Electrons at fillings 1/7, 3/10 and 1/2 of graphene's N = 1 Landau level, above a metal gate

Spin-polarized electrons on the infinite plane are confined to graphene's N = 1 Landau level, with ν particles per flux quantum. Lengths are in magnetic lengths ℓ, and energies in e²/ℓ. A metal plane at distance 8 gives each charge an opposite image. The pair potential is v(r) = 1/r − 1/√(r² + 256), with transform v̂(k) = 2π(1 − exp(−16k))/k. The level's form factor is F = 1 − (1/4)x, with x = k². We bound ε, the least interaction energy per particle less the uniform mean field, in this projected model.

Bounds are rounded outwards: lower ones and their terms down, and upper ones (the trial states' energies) up. Gaps and percentages come from the printed numbers.

The guiding centres Rⱼ have a structure factor s = ⟨|Σⱼ exp(ik·Rⱼ)|²⟩/N ≥ 0, averaged over angles and without the mean density's peak. Write x = k² and [f] = ∫s f exp(−x/2) dx. A particle has on average aₘ = 2ν − 2(−1)ᵐ + [Lₘ] ≥ 0 partners of relative angular momentum m, with Laguerre's Lₘ(x). The statistics make aₘ = 0 for even m. With U = (1 − (1/4)x)² v̂/(4π), ε = ε₀ + [U]/2, where ε₀ = −½∫U exp(−x/2) dx = −0.39982, rounded down. Since s ≥ 0, any W ≤ U has [W] ≤ [U]. A certificate is a W whose moment the constraints bound from below. Interval arithmetic proves each inequality for all x > 0.

Those are the pair constraints. For three-fermion operators O, ⟨O†O + OO†⟩ ≥ 0 gives matrix conditions on the same unknowns. T2 is for a pair with odd m and a hole with angular momentum j about it, up to some m + j. Its diagonal is aₘ/4 + [ψ] ≥ 1, where ψ = 2(i!/(i + l)!) xˡ Lᵢ⁽ˡ⁾(x)² exp(−x/2), i = min(m, j) and l = |m − j|. T1 is for three particles, up to some total angular momentum, and starts with 3a₁ + a₃ ≥ 16 − 16/(3ν).

ν = 1/7.
W = 0.3569L₀ + 0.1824L₁ + 0.0927L₂ + 0.035L₃ + 0.0132L₄ + 0.0045L₅ = 0.6847 − 0.5481x + 0.3219x²/2 − 0.1328x³/6 + 0.0357x⁴/24 − 0.0045x⁵/120 ≤ U

x | 0.5 | 1.3 | 2 | 5.1 | 7 | 13.1
U | 0.5414 | 0.1998 | 0.0884 | 0.0167 | 0.1063 | 0.7150
W | 0.4482 | 0.1997 | 0.0778 | 0.0166 | 0.0840 | 0.7070

So [W] = 0.4818 − 1.3694ν + 0.1824a₁ + 0.035a₃ + 0.0045a₅, and ε ≥ −0.39982 + 0.14308 = −0.25674.

ν = 3/10. Use T2 for m = 1 and j = 2, with ψ = x(2 − x)² exp(−x/2). The optimum with pair constraints alone violates it, with a₁/4 + [ψ] = 0.909.
W = 0.2367L₀ + 0.10945L₁ + 0.0381L₂ + 0.0036L₃ + 0.019ψ = 0.38785 − 0.19645x + 0.0489x²/2 − 0.0036x³/6 + 0.019ψ ≤ U

x | 0.5 | 1 | 2.2 | 4 | 6.4 | 12.4
U | 0.5414 | 0.2812 | 0.0683 | 0 | 0.0712 | 0.6262
W | 0.3123 | 0.2268 | 0.0682 | −0.0040 | 0.0707 | 0.6190

So [W] = 0.3425 − 0.7757ν + 0.1047a₁ + 0.0036a₃ + 0.019(a₁/4 + [ψ] − 1), and ε ≥ −0.39982 + 0.05489 = −0.34493.

ν = 1/2. Use T2 for m = 1 and j = 4, with ψ = (1/12)x³(4 − x)² exp(−x/2). The optimum with pair constraints alone violates it, with a₁/4 + [ψ] = 0.577.
W = 0.326L₀ + 0.191L₁ + 0.077L₂ + 0.06L₃ + 0.02L₄ − 0.002L₆ + 0.044ψ = 0.672 − 0.593x + 0.347x²/2 − 0.1x³/6 − 0.01x⁴/24 + 0.012x⁵/120 − 0.002x⁶/720 + 0.044ψ ≤ U

x | 0.5 | 1 | 2.4 | 5 | 7 | 10 | 18.9
U | 0.5414 | 0.2812 | 0.0516 | 0.0140 | 0.1063 | 0.3558 | 1.596
W | 0.4211 | 0.2555 | 0.0505 | 0.0075 | 0.0011 | −0.6297 | 0.7373

So [W] = 0.032 + 0.044(a₁/4 + [ψ] − 1) + 0.06(3a₁ + a₃ − 16/3), and ε ≥ −0.39982 + 0.01600 = −0.38382.

Upper bounds come from Hartree–Fock states. Uniform occupation gives νε₀, and each density wave adds its direct energy less its exchange.

State | ν = 1/7 | ν = 3/10 | ν = 1/2
uniform occupation | −0.0571 | −0.1199 | −0.1999
stripes | −0.1996 (period 5.6) | −0.2737 (period 4.4) | −0.3196 (period 4.1)
triangular Wigner crystal | −0.2395 | −0.3090 | −0.3306
triangular crystal of 2-particle bubbles | −0.1185 | −0.2529 | −0.3215
triangular crystal of 3-particle bubbles | – | −0.1951 | −0.3035

Optimized lower bounds follow, first from the pair constraints up to a given m, and last with one group of them left out.

Constraints | ν = 1/7 | ν = 3/10 | ν = 1/2 | Time
s ≥ 0 alone | −0.3999 | −0.3999 | −0.3999 | –
m ≤ 1 | −0.3512 | −0.3830 | −0.3999 | 0.04 s
m ≤ 3 | −0.2732 | −0.3474 | −0.3999 | 0.04 s
m ≤ 5 | −0.2567 | −0.3467 | −0.3999 | 0.05 s
m ≤ 7 | −0.2511 | −0.3460 | −0.3955 | 0.09 s
m ≤ 11 | −0.2490 | −0.3458 | −0.3952 | 0.1 s
m ≤ 15 | −0.2490 | −0.3456 | −0.3952 | 0.1 s
m ≤ 19 | −0.2489 | −0.3455 | −0.3952 | 0.1 s
pairs and T1 to 15 | −0.2489 | −0.3455 | −0.3763 | 0.3 s
pairs and T2 to 4 | −0.2489 | −0.3443 | −0.3934 | 0.2 s
pairs and T2 to 10 | −0.2489 | −0.3380 | −0.3712 | 0.4 s
pairs and T1 to 15 and T2 to 16 | −0.2487 | −0.3356 | −0.3697 | 1.4 s
m ≤ 19 without the statistics' zeros | −0.2489 | −0.3460 | −0.3980 | –
m ≤ 19 without aₘ ≥ 0 | −0.3922 | −0.3936 | −0.3954 | –

With gaps relative to the best trial state's gain over uniform occupation:
At ν = 1/7, −0.2487 ≤ ε ≤ −0.2395 (5.0%); T1 and T2 close 2.1% of the gap that pairs leave.
At ν = 3/10, −0.3356 ≤ ε ≤ −0.3090 (14%); T1 and T2 close 27% of the gap that pairs leave.
At ν = 1/2, −0.3697 ≤ ε ≤ −0.3306 (30%); T1 and T2 close 39% of the gap that pairs leave.

The first amplitudes at the relaxations' optima are uncertified, and 0 means under 0.0005.

m | 1 | 3 | 5 | 7
pseudopotential Vₘ | 0.430 | 0.233 | 0.165 | 0.131
ν = 1/7: aₘ with pair constraints | 0 | 0 | 0 | 0
with T1 and T2 | 0 | 0 | 0 | 0
in the best trial state | 0 | 0.01 | 0.10 | 0.39
ν = 3/10: aₘ with pair constraints | 0 | 0 | 3.73 | 2.56
with T1 and T2 | 0 | 0.81 | 2.50 | 1.28
in the best trial state | 0.17 | 1.05 | 1.92 | 1.68
ν = 1/2: aₘ with pair constraints | 0.17 | 4.62 | 1.64 | 0
with T1 and T2 | 0.71 | 3.20 | 2.04 | 1.27
in the best trial state | 1.17 | 2.57 | 1.99 | 1.50